Sharing out the kinetic energy in H₅⁴⁺ as a bow tie

Nucleus 1 (charge 1) is at (0,0,0); nuclei 2,3 (charge 1) are at height z = 3, 1.25 from the z axis, at azimuths 0° and 180°; nuclei 4,5 (charge 1) are at height z = −3, 1.25 from the z axis, at azimuths 0° and 180°. They are held fixed. An electron in ℝ³, at distances r₁, …, r₅ from them, has H = −½Δ − 1/r₁ − … − 1/r₅ in atomic units. How well do fragments of fewer than 5 nuclei bound its ground energy E from below?

Bounds are rounded outwards (lower ones down, upper ones up). Gaps, and the percentages of them closed, come from the printed bounds.

The point group D₂h makes the sites within {2–5} equivalent. The distances are
site | to 1 | to 2 | to 3 | to 4 | to 5
1 | 0 | 3.25 | 3.25 | 3.25 | 3.25
2 | 3.25 | 0 | 2.5 | 6 | 6.5

If H is an average of Hamiltonians with charges on fewer sites, E is at least the average of their ground energies, since H's ground state is a trial state for each of these fragments. If each fragment's weight is shared among its images under D₂h, it's enough to match the total charges 1 on {1} and 4 on {2–5}. Single atoms do best with charge 5 each and the weights 1/5 and 4/5, which gives E ≥ −12.5. For more sites, a search with linear programs picks weights, and charges in steps of 0.5. Pairs are certified in spheroidal coordinates, larger fragments by Birman–Schwinger.

With nearest-neighbour pairs:
−½Δ − 2.5/r₁ − 2.5/r₂ (sites 3.25 apart) ≥ −3.909, weight 2/5
−½Δ − 2.5/r₂ − 2.5/r₃ (sites 2.5 apart) ≥ −4.188, weight 3/5
The charges add up: (2/5)(2.5) = 1 on {1}; (2/5)(2.5) + (3/5)(5) = 4 on {2–5}. So E ≥ −(2/5)(3.909) − (3/5)(4.188) ≥ −4.077.

With all pairs:
−½Δ − 2.5/r₁ − 2.5/r₂ (sites 3.25 apart) ≥ −3.909, weight 2/5
−½Δ − 2.5/r₂ − 2.5/r₅ (sites 6.5 apart) ≥ −3.510, weight 3/5
The charges add up: (2/5)(2.5) = 1 on {1}; (2/5)(2.5) + (3/5)(5) = 4 on {2–5}. So E ≥ −(2/5)(3.909) − (3/5)(3.510) ≥ −3.670.

With triples:
−½Δ − 1.5/r₁ − 1.5/r₂ − 1.5/r₅ (sites 3.25, 3.25, 6.5 apart) ≥ −2.068, weight 2/9
−½Δ − 2/r₁ − 2/r₂ − 2/r₅ ≥ −3.249, weight 1/3
−½Δ − 1.5/r₂ − 1.5/r₃ − 1.5/r₄ (sites 2.5, 6, 6.5 apart) ≥ −2.103, weight 4/9
The charges add up: (2/9)(1.5) + (1/3)(2) = 1 on {1}; (2/9)(3) + (1/3)(4) + (4/9)(4.5) = 4 on {2–5}. So E ≥ −(2/9)(2.068) − (1/3)(3.249) − (4/9)(2.103) ≥ −2.478.

With quadruples:
−½Δ − 1/r₁ − 1/r₂ − 1/r₃ − 1/r₄ (sites 3.25, 3.25, 3.25, 2.5, 6, 6.5 apart) ≥ −1.540, weight 1/4
−½Δ − 1.5/r₁ − 1.5/r₂ − 1.5/r₃ − 1.5/r₄ ≥ −2.635, weight 1/2
−½Δ − 1/r₂ − 1/r₃ − 1/r₄ − 1/r₅ (sites 2.5, 6, 6.5, 6.5, 6, 2.5 apart) ≥ −1.331, weight 1/4
The charges add up: (1/4)(1) + (1/2)(1.5) = 1 on {1}; (1/4)(3) + (1/2)(4.5) + (1/4)(4) = 4 on {2–5}. So E ≥ −(1/4)(1.540) − (1/2)(2.635) − (1/4)(1.331) ≥ −2.036.

All 5 nuclei together, with 17 Sturmian shells each, give −1.7890 ≤ E ≤ −1.7852 in 2.6 s. Gaps are measured from −1.7852.
fragments | site sets tried | lower | gap/(−E) | previous gap closed | added time
atoms | 2 | −12.5 | 600% | – | –
nearest-neighbour pairs | 2 | −4.077 | 128% | 79% | 0.1 s
all pairs | 4 | −3.670 | 106% | 18% | 0.1 s
triples | 4 | −2.478 | 39% | 63% | 10 s
quadruples | 2 | −2.036 | 14% | 64% | 9.0 s

By weight, the chosen pairs are 5.20 apart, against 4.30 over all 10 pairs. Searching again without one pair and its equivalents takes −3.670 to −4.808 for {1,2} and −3.689 for {2,5}. The pair bound lets each fragment choose its own state, with these uncertified moments:
state | ⟨−½Δ⟩ | ⟨1/r⟩ at 1 | ⟨1/r⟩ at 2–5
{1,2}, charges 2.5, 2.5 | 3.05 | 1.39 | 1.39
{2,5}, charges 2.5, 2.5 | 3.12 | – | 1.33
all 5 | 0.46 | 0.792 | 0.364
On average they pay 3.09 of kinetic energy for 6.76 of attraction, where the real state pays 0.46 for 2.2.

The nuclei repel by at least 2.671, so the −2.478 from triples, unlike the atoms' bound, puts this geometry above −0.5, the energy of hydrogen and 4 distant bare nuclei.